Dicke model of 50 qubits

N = 50 qubits with Pauli matrices X, Y, Z couple to an untruncated mode through q = a + a† and y = ΣXᵢ/√N. In units of a's quantum,
H = a†a + 0.25ΣZᵢ + qy.
Enclose the ground energy E over all spin sectors, and ⟨q²⟩.

Bounds, which may include a small safety margin, are rounded outwards (lower ones down, upper ones up), and product states' energies are rounded up. Gaps come from the printed numbers.

With |A|² = A†A, a†a = |a − a†|²/4 + q²/4 − 1/2, so the commuting coordinates x = (q, y) have the potential xᵀKx/4, with K = [1, 2; 2, 0]. The qubits' splitting is Δ = 0.5. If their total spin were an oscillator (Holstein–Primakoff), the squared frequencies would be the eigenvalues of diag(1, 0.5)(K + diag(0, 0.5)), so z² − 1.25z − 1.75 = 0 and z ≈ −0.838, 2.09. A negative root means that ⟨X⟩ = 0 is unstable at large N, so there is no estimate. A product state with ⟨X⟩ = 0.992, and each mode in its best Gaussian state, gives E ≤ −50.78117. Ritz's method on 3321 permutation-symmetric states about it gives E ≤ −50.78441, a gain of C ≈ 0.00324.

From below, subtract |A|²/4 for one operator A on each mode and each qubit, as if the ground state were a Gaussian in x.
For a: A = (a − a†) + 0.9978q + 1.9956y. Its commutator leaves (0.9978 − 1)/2 = −0.0011.
For a qubit: A = −icY + 2.0001(X − y/√50) + (0.0656q + 0.1319y)/√50. Its own X has the weight 2.0001 + (0.1319 − 2.0001)/50 = 1.962736, so c = 0.5/1.962736 ≈ 0.254746 makes the commutator supply 0.25Z. In the sum over the group, Σ(X − y/√N)² = N − y² and its cross terms cancel, so the group costs 50(c² + 2.0001²)/4 ≤ 50.8162.
Let W's rows be the linear forms in x that end each A. What is left of K is
K + diag(0, 2.0001²) − WᵀW = [0.0000918, 0.00013768; 0.00013768, 0.00058304].
That is positive semidefinite, with the nonzero pivots 9.2e-5, 3.8e-4, so E ≥ −0.0011 − 50.8162 = −50.8173.

With more digits, and with parts of W left out:
restriction | lower bound | gap/C | time
no x in the mode's A (adiabatic) | −51.282 | 154 | 10 ms
W diagonal | −51.313 | 163 | 10 ms
no q in the qubits' A | −50.814 | 9.1 | 10 ms
no y in the mode's A | −51.281 | 153 | 20 ms
no restriction | −50.81239 | 8.6 | 20 ms

Re-optimized squares give H + 0.01q² ≥ −48.91188 and H − 0.01q² ≥ −52.87335. Subtracting E ≤ −50.78441 and dividing shows 187.253 ≤ ⟨q²⟩ ≤ 208.894 in the ground state, where a's vacuum has 1.

With one thing changed, and C taken afresh in each row:
change | product state's ⟨X⟩ | its energy | oscillator estimate | E | gap/C
mode–qubit couplings × 0.25 | 0 | −12.500000 | −12.550517 | [−12.550282, −12.550218] | 0.0013
× 0.5 | 0.866 | −15.624 | unstable | [−15.737, −15.659] | 2.2
× 0.75 | 0.975 | −29.5138 | unstable | [−29.5677, −29.5226] | 5.1
× 1.5 | 0.998 | −112.8406 | unstable | [−112.8614, −112.8479] | 1.8
× 2 | 1 | −199.9999 | unstable | [−200.2034, −200.1955] | 0.040
each N × 4 | 0.992 | −203.1246 | unstable | [−203.1556, −203.1281] | 7.9
each N × 20 | 0.992 | −1015.6234 | unstable | [−1015.6558, −1015.6281] | 5.9